Random isotopes in a harmonic rectangular lattice: the zero-point energy

Atoms of mass 1 on the infinite rectangular lattice have one displacement x each. A site has 2 horizontal bonds and 2 vertical bonds. A bond costs ½K(x_i − x_j)², with K = 1 (horizontal) and 2 (vertical). Independently, with probability 1/2, each atom has its mass multiplied by 3.
Bound the quantum ground-state energy per atom, e, with ħ = 1.

Bounds and ranges, including those in percent, are rounded outwards (lower ends down, upper ends up). Gaps and other percentages come from the printed bounds.

Let ξ = 1 or 1/3 be the factor on an atom's inverse mass, so that ξ_k = ⟨ξᵏ⟩ = 2/3, 5/9, 14/27, 41/81, 122/243. With D the force-constant matrix in mass-weighted coordinates, e = ½ tr √D per atom. This is 1.16810 to 1.16815 if every ξ = 1, and 0.67440 to 0.67443 if every ξ = 1/3. It is jointly concave in the ξ's and, as a trace norm, jointly convex in their square roots. By Jensen's inequality, the uniform crystal with ξ = 2/3 gives e ≤ 0.9538, and that with ξ = 0.622 ≤ ⟨√ξ⟩² gives e ≥ 0.9212. The latter is also the energy of two pure domains, up to rounding.

At most μ₀ = 1 mode per atom can have ω > 0. The moments μ_k = tr Dᵏ per atom are sums over closed walks on the atoms. Staying has the weight 6/m, and stepping along a bond −K/m. Using one atom j times brings a factor ξ_j:
μ₁ = 6ξ₁ = 4
μ₂ = 36ξ₂ + 10ξ₁² = 220/9
μ₃ = 216ξ₃ + 180ξ₁ξ₂ = 536/3
μ₄ = 1296ξ₄ + 1440ξ₁ξ₃ + 754ξ₂² + 132ξ₁²ξ₂ + 32ξ₁⁴ = 38486/27
μ₅ = 7776ξ₅ + 10800ξ₁ξ₄ + 11820ξ₂ξ₃ + 1980ξ₁²ξ₃ + 1980ξ₁ξ₂² + 960ξ₁³ξ₂ = 107776/9

Now 2e sums ω over the modes, and μ_k sums ω²ᵏ. By Hölder's inequality, e ≤ ½√(μ₀μ₁) ≤ 1.0000 and e ≥ ½√(μ₁³/μ₂) ≥ 0.8090. Polynomials that are nonnegative for ω ≥ 0 and have no odd power beyond ω, summed over the modes, do better:
(ω − 1.5)²(ω − 3)²(ω² + 9ω + 24.75) = ω⁶ − 27ω⁴ + 379.6875ω² − 820.125ω + 501.1875 ≥ 0, so 1640.25e ≤ 501.1875μ₀ + 379.6875μ₁ − 27μ₂ + μ₃, or e ≤ 0.9381.
ω(ω − 2)²(ω − 3)²(31ω³ + 310ω² + 1111ω + 1500) = 31ω⁸ − 842ω⁶ + 8623ω⁴ − 50004ω² + 54000ω ≥ 0, so 108000e ≥ 50004μ₁ − 8623μ₂ + 842μ₃ − 31μ₄, or e ≥ 0.8840.

Such polynomials with n double roots need the moments up to μ_2n, and the best roots are Gauss nodes. The moments are exact, from an expansion in the fluctuations of ξ with the listed number of terms.
n | μ_2n/μ_(2n−1) | terms | e ≥ | e ≤ | gap/upper bound | seconds from n − 1 to n
2 | 7.98 | 220 | 0.889 | 0.936 | 5.0% | 0.002
3 | 8.70 | 1208 | 0.9101 | 0.9281 | 1.9% | 0.003
4 | 9.13 | 6124 | 0.9164 | 0.9255 | 0.98% | 0.009
5 | 9.42 | 29620 | 0.9192 | 0.9245 | 0.57% | 0.04
6 | 9.63 | 140232 | 0.9207 | 0.9240 | 0.36% | 0.2
8 | 9.91 | 3007764 | 0.92204 | 0.92354 | 0.16% | 10
In all, 0.92204 ≤ e ≤ 0.92354.

The random mixture lies 0.08% to 0.25% above two pure domains, so zero-point motion strictly favours demixing. At other probabilities, with n = 7 or the domains for the lower bound:
probability | μ₁ | μ₂ | e ≥ | e ≤ | excess over domains
0.1 | 5.6 | 1868/45 | 1.11873 (domains) | 1.11986 | at most 0.11%
0.25 | 5 | 629/18 | 1.04479 | 1.04662 | 0.006% to 0.187%
0.75 | 3 | 14.5 | 0.79782 (domains) | 0.79978 | at most 0.25%
0.9 | 2.4 | 8.8 | 0.72377 (domains) | 0.72495 | at most 0.17%